Spectral gap of a quantum graph with ten vertices and 17 wires

The wires are AB, AD, AF, BC, BD, BE, CH, CJ, DE, DG, EF, EI, FH, GH, GI, HJ, IJ of length 1. The Hamiltonian is −d²/dx², with ψ continuous and outgoing slopes that add up to zero at each vertex, so λ₁ = 0. Bound the gap λ₂. Does deleting a wire raise it or lower it?

Bounds are rounded outwards (lower ones down, upper ones up). Percentages and ratios come from the printed bounds.

No single cut disconnects the graph, so rearrangement compares it with a ring of the same length 17: λ₂ ≥ 4π²/289 ≥ 0.136.

From above, take ψ linear on each wire, with A = −9, B = −6, C = 7, D = −7, E = −5, F = −4, G = 3, H = 7, I = 5, J = 11.

wire | ℓ | ∫ψ′² | ∫ψ | ∫ψ²
AB | 1 | 9 | −15/2 | 57
AD | 1 | 4 | −8 | 193/3
AF | 1 | 25 | −13/2 | 133/3
BC | 1 | 169 | 1/2 | 43/3
BD | 1 | 1 | −13/2 | 127/3
BE | 1 | 1 | −11/2 | 91/3
CH | 1 | 0 | 7 | 49
CJ | 1 | 16 | 9 | 247/3
DE | 1 | 4 | −6 | 109/3
DG | 1 | 100 | −2 | 37/3
EF | 1 | 1 | −9/2 | 61/3
EI | 1 | 100 | 0 | 25/3
FH | 1 | 121 | 3/2 | 37/3
GH | 1 | 16 | 5 | 79/3
GI | 1 | 4 | 4 | 49/3
HJ | 1 | 16 | 9 | 247/3
IJ | 1 | 36 | 8 | 67
all | 17 | 623 | −5/2 | 1997/3

With its mean removed, λ₂ ≤ 623/(1997/3 − (−5/2)²/17) = 127092/135721 ≤ 0.9365.

On all such functions, ∫ψ′² − 0.93∫ψ² has the diagonal (2.07, 2.76, 2.07, 2.76, 2.76, 2.07, 2.07, 2.76, 2.07, 2.07) and the off-diagonals −1.155 for ℓ = 1. Of its pivots 2.07, 2.12, 1.44, −0.086, 78.9, 3.48, 2.03, 2.11, 1.58, 0.029, one is negative, so these functions' gap exceeds 0.93. The rest of a general ψ vanishes at the vertices, adds its energy without a cross term, and costs at least π². By Cauchy–Schwarz, 1/λ₂ ≤ 1/0.93 + 1/π², so λ₂ ≥ 0.8499. Dividing the wires into equal elements, the same two arguments give:

length | nodes | lower | upper | width/upper | time
1 | 10 | 0.854 | 0.936 | 8.8% | 1 ms
1/2 | 27 | 0.866 | 0.887 | 2.4% | 1 ms
1/4 | 61 | 0.8696 | 0.8745 | 0.56% | 3 ms
1/8 | 129 | 0.8703 | 0.8716 | 0.15% | 9 ms

On a wire of length ℓ, a solution of energy k² is fixed by its end values, which allows an exact count. The number of levels below k² is Σ⌊kℓ/π⌋ plus the number of negative Gaussian pivots of the vertex matrix with diagonal Σ cot kℓ and off-diagonals −1/sin kℓ.

Here every kℓ is below π, so only the pivots count.

k | pivots, A to J | count
0.93301 | 2.22, 2.27, 1.54, −0.132, 60.6, 3.71, 2.18, 2.26, 1.69, 6.6×10⁻⁵ | 1
0.93302 | 2.22, 2.27, 1.54, −0.132, 60.6, 3.71, 2.18, 2.26, 1.68, −6.3×10⁻⁵ | 2

The count alone gives 0.870507 ≤ λ₂ ≤ 0.870527, and its lower bound is 6.4 times the first one.

Deleting a wire removes both a connection and some length. The same count is repeated for each wire.

deleted | trial ψ at its vertices | new λ₂ ≥ | new λ₂ ≤ | change of midpoint
BC | −6, 7 | 0.54625 | 0.54626 | −37%
FH | −4, 7 | 0.59860 | 0.59862 | −31%
DG | −7, 3 | 0.62835 | 0.62836 | −28%
EI | −5, 5 | 0.63412 | 0.63413 | −27%
IJ | 5, 11 | 0.74454 | 0.74455 | −14%
AF | −9, −4 | 0.78809 | 0.78811 | −9.5%
CJ | 7, 11 | 0.87307 | 0.87308 | +0.29%
GH | 3, 7 | 0.78653 | 0.78655 | −9.6%
HJ | 7, 11 | 0.92972 | 0.92974 | +6.8%
AB | −9, −6 | 0.90060 | 0.90061 | +3.5%
AD | −9, −7 | 0.93711 | 0.93712 | +7.7%
DE | −7, −5 | 0.89332 | 0.89333 | +2.6%
GI | 3, 5 | 0.86745 | 0.86746 | −0.35%
BD | −6, −7 | 0.91508 | 0.91509 | +5.1%
BE | −6, −5 | 0.89831 | 0.89832 | +3.2%
EF | −5, −4 | 0.87939 | 0.87940 | +1.0%
CH | 7, 7 | 0.92382 | 0.92383 | +6.1%

Among these, the largest rise is 7.7%, for AD, and the largest fall is 37%, for BC.